Zero-point energy of ¹¹⁵In₂ from local energies

The ³Π state of ¹¹⁵In₂, not rotating and with electron spin ignored, is modelled in cm⁻¹ on the whole line by

H = −0.355 d²/dx² + V, V = 9730y² − 100y³ + 1200y⁴, y = 1 − e⁻ˣ < 1.

Here x = 1.1(r − 3.009) for a bond length r in Å, and the reduced mass 57.452 u gives the kinetic coefficient K = 0.355. V was fitted to CCSD(T)/def2-TZVPP energies from 2.82 to 3.49 Å (rms error 0.4 cm⁻¹ about its unrounded minimum) and made to keep a single well outside that range; the rounded numbers define H.

Enclose the lowest eigenvalue E₀, and test the spectroscopic formulas for ¹¹⁵In₂ against it. All claims are about this model, not about experiment.

Bounds, including any figure marked "at least", are rounded outwards (lower ones down, upper ones up). Slacks and percentages come from the printed numbers.

Expanding, V = 9730(x² − 1.01x³ + 0.7221x⁴ + …). Perturbation theory then gives levels Y₀₀ + ωₑ(v + ½) − ωₑxₑ(v + ½)², with ωₑ = 2√(0.355·9730) = 117.544034, ωₑxₑ = 0.294870 and Dunham's constant Y₀₀ = 0.016866.

A Morse curve D(y − η)² has levels (2v + 1)√(KD)(1 − η) − K(v + ½)². With D = 9734.8 and η = 1.5×10⁻⁵, V minus that curve is about −2.19×10⁻⁶ + 0.292y − 4.8y² − 100y³ + 1200y⁴, which is at least −0.0101 (lowest at y = −0.037). So

E₀ ≥ √(0.355·9734.8)·0.999985 − 0.355/4 − 0.0101 ≥ 58.686.

For A = d/dx + W(y), H = K A†A + U with U = V − KW² + K(1 − y)dW/dy, so E₀ ≥ min U. A linear W repeats the Morse comparison. A term wy² in W would cancel the −100y³ at w ≈ −0.850, and keeps U bounded below for |w| < √(1200/0.355) = 58.1. Take

W = −0.5051 + 165.62y − 0.84y²,
U ≈ 58.7045 + 0.00331y − 7.349y² − 1.224y³ + 1200y⁴.

U has minima 58.6933 at y = −0.055 and 58.6932 at y = 0.056, so E₀ ≥ 58.693. That removes 24% of the Morse bound's slack. It is still 0.022 under the best upper bound below, 58.71505343. In an uncertified grid solution the discarded K⟨A†A⟩ accounts for 2.2×10⁻⁵ cm⁻¹, and the rest is the mean of U above the bound.

From above, take φ = exp(−165.19x − 165.7e⁻ˣ). Integrating by parts, 331.4⟨yⁿ⁺¹⟩ = (1.02 − n)⟨yⁿ⟩ + n⟨yⁿ⁻¹⟩, so ⟨y⟩ = 0.003078, ⟨y²⟩ = 0.00301768726, ⟨y³⟩ = 9.651×10⁻⁶ and ⟨y⁴⟩ = 2.72600×10⁻⁵. The kinetic energy is 0.355·165.19/2, and

E₀ ≤ ⟨H⟩ ≈ 29.3212250 + 29.3620970 − 0.0009651 + 0.0327120, at most 58.715069.

The local energy Hφ/φ ≈ 58.7312 + 1.176y − 17.05y² − 100y³ + 1200y⁴ has variance σ² = 0.0063003. Also V ≥ 9750y² − 0.3, which puts E₁ above 175.3. Temple's inequality, E₀ ≥ ⟨H⟩ − σ²/(E₁ − ⟨H⟩), then lowers ⟨H⟩ by 0.0063003/(175.3 − 58.715069) ≈ 0.0000540, to E₀ ≥ 58.715014.

Now multiply φ by a polynomial F(y). Any positive ψ gives Barta's bound E₀ ≥ min Hψ/ψ, which is the factorization with W = −ψ′/ψ; a linear program chooses F for it. Temple's bound uses the F of lowest energy (Ritz's). Each slack is the distance below 58.71505343, relative to the anharmonic shift |E₀ − ωₑ/2| = 0.0570.

degree ≤ | Barta | slack | Temple | slack | Ritz (upper) | time
0 | 58.627 | 154% | 58.715014 | 0.069% | 58.715069 | 200 ms
2 | 58.684 | 54% | 58.715019 | 0.060% | 58.715066 | 400 ms
4 | 58.694 | 37% | 58.71505316 | 0.00047% | 58.71505349 | 600 ms
6 | 58.71457 | 0.85% | 58.71505342 | 1.8×10⁻⁵% | 58.71505343 | 700 ms
8 | 58.715041 | 0.022% | 58.71505342 | 1.8×10⁻⁵% | 58.71505343 | 2.3 s

Barta's certificate for degree ≤ 4 is F = 1 − 0.0047y + 0.04y² + 0.327y³ + 0.1y⁴. Its local energy dips to 58.6944 at y = −0.054 and 58.6944 at y = 0.051, while φ has an rms width of 0.055 in y. Sturm's theorem shows that neither F nor (H − 58.694)(Fφ)/φ has a root with y ≤ 1.

Barta's bound passes Temple's for φ alone at degree 8. For ¹¹⁵In₂ the best enclosure is 58.71505342 ≤ E₀ ≤ 58.71505343 cm⁻¹. Hence ωₑ/2 = 58.7720 is too high by at least 0.056, ωₑ/2 − ωₑxₑ/4 = 58.6983 is too low by at least 0.016 and ωₑ/2 − ωₑxₑ/4 + Y₀₀ = 58.715166 is too high by at least 0.00011.

Gaps and ratios use the printed bounds unless stated. Intermediate decimals and uncertified values are each rounded from full precision. The final lower bound is the table's at degree 6, and the worked certificates are lower rungs.